Levels of the one-dimensional well (4 + x)²e^(−x²), from integrals of the potential

On the whole line, H = −d²/dx² − g v(x), with v = (4 + x)²e^(−x²). Write its levels as −κ², with κ₁ > κ₂ > …. Bound κ₁ for g = 0.02, 0.06, 0.16, 0.3, 0.5 and 1.5, using only integrals of v and its derivatives. Relative errors are in brackets.

Bounds are rounded outwards (lower ones down, upper ones up). Percentages come from the printed numbers.

The Faddeev–Zakharov trace identities say that Σκ = I₁ + m₀, Σκ³ = I₃ − 3m₂, Σκ⁵ = I₅ + 5m₄ and Σκ⁷ = I₇ − 7m₆. The I are the Korteweg–de Vries integrals below, and mₙ = −∫₀^∞ kⁿ ln|t(k)| dk/π, where t is the transmission amplitude. Since |t| ≤ 1, the mₙ are moments of a positive measure, and dropping them gives bounds that alternate in direction.

Here v′ = 2(4 − 15x − 8x² − x³)e^(−x²) and v″ = (−30 − 48x + 54x² + 32x³ + 4x⁴)e^(−x²). Over the whole line, and enclosed in interval arithmetic,
∫v = 33√π/2 ≈ 29.24549
∫v² = 4483√2 √π/32 ≈ 351.16295
∫v³ = 342437√3 √π/216 ≈ 4867.013
∫v⁴ = 330650217√π/8192 ≈ 71540.80
∫v′² = 4743√2 √π/32 ≈ 371.5293
∫vv′² = 362027√3 √π/324 ≈ 3430.2954
∫v″² = 15033√2 √π/32 ≈ 1177.567

I₁ = (1/4)∫gv ≈ 7.311372g
I₃ = (3/16)∫g²v² ≈ 65.84305g²
I₅ = (5/32)∫(g³v³ − g²v′²/2) ≈ 760.4708g³ − 29.02573g²
I₇ = (35/256)∫(g⁴v⁴ − 2g³vv′² + g²v″²/5) ≈ 9780.969g⁴ − 937.9714g³ + 32.19910g²

For g ≤ 0.16 there is exactly one level: I₁ > 0 requires one, a wall at x = 0.25 removes at most one, and a validated node count finds none on either side of it. So κ₁ lies above I₁ and I₅^(1/5) (if I₅ > 0), and below I₃^(1/3) and I₇^(1/7). Cauchy–Schwarz does better: m₂² ≤ m₀m₄ raises the lower bound, and m₄² ≤ m₂m₆ lowers the upper one. Errors are measured from the middle of the node count's interval.
- g = 0.02: the four integrals are about 0.146227, 0.0263372, −0.00552653 and 0.00694082. So κ₁ is above 0.146 (40%), and below 0.298 (22%) and 0.492 (101%). Cauchy–Schwarz leaves 0.184 (25%) to 0.273 (11%), and node counting gives 0.2451 < κ₁ < 0.2452.
- g = 0.06: the four integrals are about 0.438682, 0.237035, 0.0597691 and 0.0400763. So κ₁ is above 0.438 (26%) and 0.569 (4.3%), and below 0.619 (4.1%) and 0.632 (6.3%). Cauchy–Schwarz leaves 0.581 (2.3%) to 0.5996 (0.81%), and node counting gives 0.59477 < κ₁ < 0.59478.
- g = 0.16: the four integrals are about 1.16982, 1.68558, 2.37183 and 3.39242. So κ₁ is above 1.169 (1.7%) and 1.18854 (0.070%), and below 1.19010 (0.061%) and 1.1907 (0.11%). Cauchy–Schwarz leaves 1.18865 (0.061%) to 1.189444 (0.0057%), and node counting gives 1.189376 < κ₁ < 1.189377.

With any number of levels, κ₁³ ≤ I₃, κ₁⁷ ≤ I₇ and κ₁² ≥ I₅/I₃. If κ₁³ has to exceed I₃/2, then κ₁⁵ + (I₃ − κ₁³)^(5/3) ≥ I₅ is stronger.
- g = 0.3: the four integrals are about 2.19341, 5.92587, 17.9204 and 56.7985. So κ₁ is below 1.810 (1.7%) and 1.78082 (0.027%), and above 1.738 (2.4%) and 1.7783 (0.11%). As I₁ exceeds the best upper bound, there are at least two levels. Node counting gives 1.780343 < κ₁ < 1.780344, and numerically κ ≈ 1.780 and 0.6100, whose cubes make up 99% of I₃.
- g = 0.5: the four integrals are about 3.65569, 16.4608, 87.8024 and 502.114. So κ₁ is below 2.55 (5.1%) and 2.4313 (0.18%), and above 2.30 (5.2%) and 2.42677 (0.010%). As I₁ exceeds the best upper bound, there are at least two levels. Node counting gives 2.427015 < κ₁ < 2.427016, and numerically κ ≈ 2.4270 and 1.2924, whose cubes make up 99.96% of I₃.
- g = 1.5: the four integrals are about 10.9671, 148.147, 2501.28 and 46423.0. So κ₁ is below 5.30 (17%) and 4.642 (2.1%), and above 4.10 (9.8%). As I₁ exceeds twice the best upper bound, there are at least three levels. Node counting gives 4.5465 < κ₁ < 4.5466, and numerically κ ≈ 4.5465, 3.4608, 2.2802 and 0.91781, whose cubes make up 99.9% of I₃.